Density-matrix bounds for oxygen difluoride (OF₂) as F1–O–F2 bends, (14e, 9o)

The model geometry is C2v, with these bond lengths in Å: each O–F 1.38. Angle: F1–O–F2 104°. From there the angle F1–O–F2 is set to θ = 90°, 105°, 120°, 135°, 150°, 165° and 180°. At each point H is the Coulomb Hamiltonian of 14 electrons in the 9 natural orbitals of a ¹A₁ CASSCF/cc-pVDZ solution, with 6 inner orbitals (4 a₁, 2 b₂) kept full. This finite model is defined by its integrals in double precision, and its lower bounds say nothing about the continuum.

Orbitals at 105° (C2v labels; main atomic weights):
1 (b₁): π(O–F); F 2p 76%, O 2p 24%
2 (a₂): nonbonding π; F 2p 100%
3 (b₁): π*(O–F); O 2p 76%, F 2p 24%
4 (b₂): nonbonding; F 2p 98%
5 (a₁): nonbonding; F 2p 57%, O 2s 40%
6 (b₂): σ(O–F); F 2p 63%, O 2p 36%
7 (a₁): σ(O–F); F 2p 49%, O 2p 49%
8 (a₁): σ*(O–F); F 2p 44%, O 2p 42%
9 (b₂): σ*(O–F); O 2p 56%, F 2p 37%

E(θ) is H's lowest singlet eigenvalue, in millihartree (mEh) from −273.463 hartree. The correlation energy will mean its depth below the restricted Hartree–Fock solution of H that is reached from Φ, the closed-shell determinant of these orbitals with most weight in that state. How do the lower bounds hold up along this path, and do MP2 or coupled cluster fall below them?

Energy bounds are rounded outwards (lower ones down, upper ones up), and MP2, CCSD and CCSD(T) energies towards E. The bounds' gaps, and the percentages that follow, come from the printed numbers.

⟨H⟩ is linear in the one- and two-electron density matrices (the moments), so its minimum under conditions that every state obeys is a lower bound, here certified in interval arithmetic. The minimizing moments are called the optimum. With annihilators a, occupations n = a†a and their total N, ⟨B†B⟩ ≥ 0 for any linear combination B of monomials aa (D), a†a† (Q) or a†a (G). For aaa (T1) or a†aa (T2), the three-electron terms cancel in ⟨B†B + BB†⟩ ≥ 0. The moments are spin-invariant, and obey the sum rules ⟨X(N − 14)⟩ = ⟨XS_z⟩ = 0 for X = 1 or a†a.

Full CI gives the trial state Ψ (¹A₁), which is numerically exact, so the gaps below are the lower bounds' own slack.
θ | natural occupations | weight of Φ | correlation energy | E ≤
90° | 2.00 2.00 2.00 2.00 2.00 1.92 1.92 0.09 0.08 | 0.92 | 123 | −112.160
105° | 2.00 2.00 2.00 2.00 1.99 1.92 1.92 0.09 0.08 | 0.91 | 124 | −124.676
120° | 2.00 2.00 2.00 1.99 1.99 1.92 1.91 0.11 0.08 | 0.91 | 127 | −112.477
135° | 2.00 2.00 1.99 1.99 1.99 1.92 1.90 0.13 0.08 | 0.90 | 134 | −84.427
150° | 2.00 2.00 1.99 1.99 1.99 1.91 1.87 0.17 0.08 | 0.88 | 145 | −44.276
165° | 2.00 2.00 1.99 1.99 1.98 1.90 1.81 0.24 0.09 | 0.84 | 162 | 4.482
180° | 2.00 2.00 1.99 1.99 1.95 1.89 1.49 0.60 0.10 | 0.66 | 200 | 52.312

Lower bounds, with each gap as a share of the correlation energy:
θ | DQ | DQG | DQG+T1 | DQG+T1+T2
90° | −270.2 (128%) | −117.32 (4.2%) | −116.52 (3.5%) | −112.382 (0.18%)
105° | −282.2 (127%) | −129.45 (3.9%) | −128.67 (3.2%) | −124.917 (0.19%)
120° | −283.0 (134%) | −117.39 (3.9%) | −116.49 (3.2%) | −112.725 (0.20%)
135° | −279.0 (145%) | −90.08 (4.2%) | −89.01 (3.4%) | −84.696 (0.20%)
150° | −275 (159%) | −51.18 (4.8%) | −49.93 (3.9%) | −44.609 (0.23%)
165° | −268 (168%) | −4.37 (5.5%) | −3.10 (4.7%) | 3.976 (0.31%)
180° | −261 (157%) | 40.06 (6.1%) | 41.44 (5.4%) | 51.316 (0.50%)
mean seconds | 0.2 | 0.3 | 0.7 | 5.7

Next is the DQG optimum, uncertified. An eigenvalue is the least value of a condition's mean square over B with coefficients of norm 1 (– if above −10⁻⁵). At 180° another singlet is so close that the optimum may resemble a mixture of states.
θ | DQG gap | largest difference from Ψ's occupations | T1 eigenvalue | T2 eigenvalue | gap closed by T1
90° | 5.16 | 0.0079 | −0.0028 | −0.0059 | 16%
105° | 4.774 | 0.0072 | −0.0028 | −0.0067 | 16%
120° | 4.913 | 0.0099 | −0.0036 | −0.0074 | 18%
135° | 5.653 | 0.014 | −0.0044 | −0.0086 | 19%
150° | 6.904 | 0.020 | −0.0052 | −0.010 | 18%
165° | 8.852 | 0.029 | −0.0053 | −0.014 | 14%
180° | 12.252 | 0.18 | −0.012 | −0.017 | 11%

At 105°, Ψ has the leading weights |222222200⟩ 0.914, |222221111⟩ 0.034, |222222020⟩ 0.015 (digits are occupations of that point's natural orbitals, in order). The DQG optimum violates T2, for example on orbitals 6, 7 [σ(O–F)] and 8, 9 [σ*(O–F)]. Take B₁ = a†₆↓a₉↑a₇↑, B₂ = a†₇↓a₉↑a₆↑ and B₃ = a†₉↓a₉↑a₈↑ (braces are anticommutators).
rounded mean of | Ψ | DQG
{B₁†, B₁} = (1−n₆↓)n₇↑n₉↑ + n₆↓(1−n₇↑)(1−n₉↑) = n₆↓ − n₆↓n₇↑ − n₆↓n₉↑ + n₇↑n₉↑ | 0.0278 | 0.0364
{B₂†, B₂} = n₆↑(1−n₇↓)n₉↑ + (1−n₆↑)n₇↓(1−n₉↑) | 0.0139 | 0.0079
{B₃†, B₃} = n₈↑n₉↑(1−n₉↓) + (1−n₈↑)(1−n₉↑)n₉↓ | 0.0024 | 0.0020
{B₁†, B₂} = −[n₉↑ + (1−n₉↑)]a†₇↑a†₇↓a₆↓a₆↑ = −a†₇↑a†₇↓a₆↓a₆↑ | −0.0184 | −0.0175
{B₁†, B₃} = [n₉↑ + (1−n₉↑)]a†₇↑a†₉↓a₈↑a₆↓ = a†₇↑a†₉↓a₈↑a₆↓ | −0.0029 | −0.0015
{B₂†, B₃} = [n₉↑ + (1−n₉↑)]a†₆↑a†₉↓a₈↑a₇↓ = a†₆↑a†₉↓a₈↑a₇↓ | 0.0005 | −0.0018
For B = B₁ + 2B₂ + B₃, the last column gives ⟨B†B + BB†⟩ = 0.0364 + 4×0.0079 + 0.0020 − 4×0.0175 − 2×0.0015 − 4×0.0018 = −0.0102, against 0.0084 in Ψ. Alone, this 3×3 block gives E ≥ −129.21, closing 5.0% of the gap.

That optimum also violates T1, for example on orbitals 3 [π*(O–F)], 6, 7 [σ(O–F)] and 8, 9 [σ*(O–F)]. Take B₁ = a₆↑a₃↓a₃↑, B₂ = a₈↓a₈↑a₆↑, B₃ = a₉↑a₈↓a₇↑ and B₄ = a₈↓a₇↑a₆↑, with {B₁†, B₃} = 0.
rounded mean of | Ψ | DQG
{B₁†, B₁} = n₃↑n₃↓n₆↑ + (1−n₃↑)(1−n₃↓)(1−n₆↑) = 1 − n₃↑ − n₃↓ − n₆↑ + n₃↑n₃↓ + n₃↑n₆↑ + n₃↓n₆↑ | 0.95891 | 0.95749
{B₂†, B₂} = n₆↑n₈↑n₈↓ + (1−n₆↑)(1−n₈↑)(1−n₈↓) | 0.03008 | 0.04003
{B₃†, B₃} = n₇↑n₈↓n₉↑ + (1−n₇↑)(1−n₈↓)(1−n₉↑) | 0.01981 | 0.01829
{B₄†, B₄} = n₆↑n₇↑n₈↓ + (1−n₆↑)(1−n₇↑)(1−n₈↓) | 0.00441 | 0.00376
{B₁†, B₂} = [n₆↑ + (1−n₆↑)]a†₃↑a†₃↓a₈↓a₈↑ = a†₃↑a†₃↓a₈↓a₈↑ | −0.03245 | −0.04350
{B₁†, B₄} = [n₆↑ + (1−n₆↑)]a†₃↑a†₃↓a₈↓a₇↑ = a†₃↑a†₃↓a₈↓a₇↑ | 0.00025 | −0.00009
{B₂†, B₃} = −[n₈↓ + (1−n₈↓)]a†₆↑a†₈↑a₉↑a₇↑ = −a†₆↑a†₈↑a₉↑a₇↑ | 0.02272 | 0.02580
{B₂†, B₄} = [n₆↑n₈↓ − (1−n₆↑)(1−n₈↓)]a†₈↑a₇↑ = −(1 − n₆↑ − n₈↓)a†₈↑a₇↑ | −0.00023 | −0.00042
{B₃†, B₄} = [n₇↑n₈↓ − (1−n₇↑)(1−n₈↓)]a†₉↑a₆↑ = −(1 − n₇↑ − n₈↓)a†₉↑a₆↑ | −0.00004 | −0.00234
For B = B₁ + 17B₂ − 25B₃ − 13B₄, the last column gives ⟨B†B + BB†⟩ = 0.95749 + 289×0.04003 + 625×0.01829 + 169×0.00376 − 34×0.04350 + 26×0.00009 − 850×0.02580 + 442×0.00042 − 650×0.00234 = −0.14917, against 2.43243 in Ψ. Alone, this 4×4 block gains next to nothing.

At 180°, where the DQG gap is largest in mEh, Ψ has the leading weights |222222200⟩ 0.662, |222222020⟩ 0.217, |222221111⟩ 0.052. The DQG optimum violates T2, for example on orbitals 4 [nonbonding], 6 [σ(O–F)], 7 [mixed] and 9 [σ*(O–F)]. Take B₁ = a†₉↓a₇↑a₆↑, B₂ = a†₇↓a₉↑a₄↑ and B₃ = a†₇↓a₉↑a₆↑, with {B₁†, B₂} = 0.
rounded mean of | Ψ | DQG
{B₁†, B₁} = n₆↑n₇↑(1−n₉↓) + (1−n₆↑)(1−n₇↑)n₉↓ = n₉↓ + n₆↑n₇↑ − n₆↑n₉↓ − n₇↑n₉↓ | 0.6953 | 0.7219
{B₂†, B₂} = n₄↑(1−n₇↓)n₉↑ + (1−n₄↑)n₇↓(1−n₉↑) | 0.0183 | 0.0205
{B₃†, B₃} = n₆↑(1−n₇↓)n₉↑ + (1−n₆↑)n₇↓(1−n₉↑) | 0.0147 | 0.0064
{B₁†, B₃} = −[n₆↑ + (1−n₆↑)]a†₇↑a†₇↓a₉↓a₉↑ = −a†₇↑a†₇↓a₉↓a₉↑ | 0.0415 | 0.0649
{B₂†, B₃} = [(1−n₇↓)n₉↑ − n₇↓(1−n₉↑)]a†₄↑a₆↑ = −(n₇↓ − n₉↑)a†₄↑a₆↑ | 0.0078 | 0.0109
For B = B₁ + 4B₂ − 8B₃, the last column gives ⟨B†B + BB†⟩ = 0.7219 + 16×0.0205 + 64×0.0064 − 16×0.0649 − 64×0.0109 = −0.2765, against 0.7657 in Ψ. Alone, this 3×3 block gives E ≥ 40.19, closing 1.1% of the gap.

That optimum also violates T1, for example on orbitals 4 [nonbonding], 6 [σ(O–F)], 7 [mixed], 8 [π*(O–F)] and 9 [σ*(O–F)]. Take B₁ = a₇↓a₇↑a₆↑, B₂ = a₈↓a₈↑a₆↑, B₃ = a₉↓a₉↑a₄↑ and B₄ = a₉↓a₉↑a₆↑, with {B₁†, B₃} = {B₂†, B₃} = 0.
rounded mean of | Ψ | DQG
{B₁†, B₁} = n₆↑n₇↑n₇↓ + (1−n₆↑)(1−n₇↑)(1−n₇↓) = 1 − n₆↑ − n₇↑ − n₇↓ + n₆↑n₇↑ + n₆↑n₇↓ + n₇↑n₇↓ | 0.70046 | 0.72107
{B₂†, B₂} = n₆↑n₈↑n₈↓ + (1−n₆↑)(1−n₈↑)(1−n₈↓) | 0.25490 | 0.29728
{B₃†, B₃} = n₄↑n₉↑n₉↓ + (1−n₄↑)(1−n₉↑)(1−n₉↓) | 0.01961 | 0.03288
{B₄†, B₄} = n₆↑n₉↑n₉↓ + (1−n₆↑)(1−n₉↑)(1−n₉↓) | 0.01552 | 0.01468
{B₁†, B₂} = [n₆↑ + (1−n₆↑)]a†₇↑a†₇↓a₈↓a₈↑ = a†₇↑a†₇↓a₈↓a₈↑ | −0.38591 | −0.33002
{B₁†, B₄} = [n₆↑ + (1−n₆↑)]a†₇↑a†₇↓a₉↓a₉↑ = a†₇↑a†₇↓a₉↓a₉↑ | −0.04149 | −0.06493
{B₂†, B₄} = [n₆↑ + (1−n₆↑)]a†₈↑a†₈↓a₉↓a₉↑ = a†₈↑a†₈↓a₉↓a₉↑ | 0.02449 | 0.00853
{B₃†, B₄} = [n₉↑n₉↓ − (1−n₉↑)(1−n₉↓)]a†₄↑a₆↑ = −(1 − n₉↑ − n₉↓)a†₄↑a₆↑ | 0.00873 | 0.01415
For B = B₁ + B₂ − 3B₃ + 7B₄, the last column gives ⟨B†B + BB†⟩ = 0.72107 + 0.29728 + 9×0.03288 + 49×0.01468 − 2×0.33002 − 14×0.06493 + 14×0.00853 − 42×0.01415 = −0.01035, against 0.51585 in Ψ. Alone, this 4×4 block gains next to nothing.

MP2, CCSD (iterated from the CISD amplitudes) and CCSD(T) are floating-point values for the same H, on the restricted Hartree–Fock solution that Φ relaxes to. A ? means that the printed bounds do not decide. Unmarked values lie above E.
θ | HOMO–LUMO gap (hartree) | MP2 | CCSD | CCSD(T)
90° | 0.81 | −73.9 | −111.30 | −111.94
105° | 0.79 | −85.1 | −123.32 | −124.26
120° | 0.73 | −71.0 | −110.4 | −111.75
135° | 0.66 | −39.5 | −81.6 | −83.46
150° | 0.60 | 6.3 | −40.6 | −43.04
165° | 0.53 | 65.5 | 9.4 | 6.05
180° | 0.41 | 142.0 | 57.3 | 51.50 ?
None of the values shown falls below a lower bound.

One point's lower bound and another's upper bound enclose E(180°) − E(105°), which the trial energies put at 176.988.
conditions | at least | at most | width over that
DQG | 40.06 − (−124.676) = 164.736 | 52.312 − (−129.45) = 181.762 | 9.6%
DQG+T1 | 41.44 − (−124.676) = 166.116 | 52.312 − (−128.67) = 180.982 | 8.4%
DQG+T1+T2 | 51.316 − (−124.676) = 175.992 | 52.312 − (−124.917) = 177.229 | 0.70%
DQG proves that 105° is the lowest of these points in this orbital space, whereas DQ cannot rule out 90°, 120°, 135°, 150°, 165° or 180°.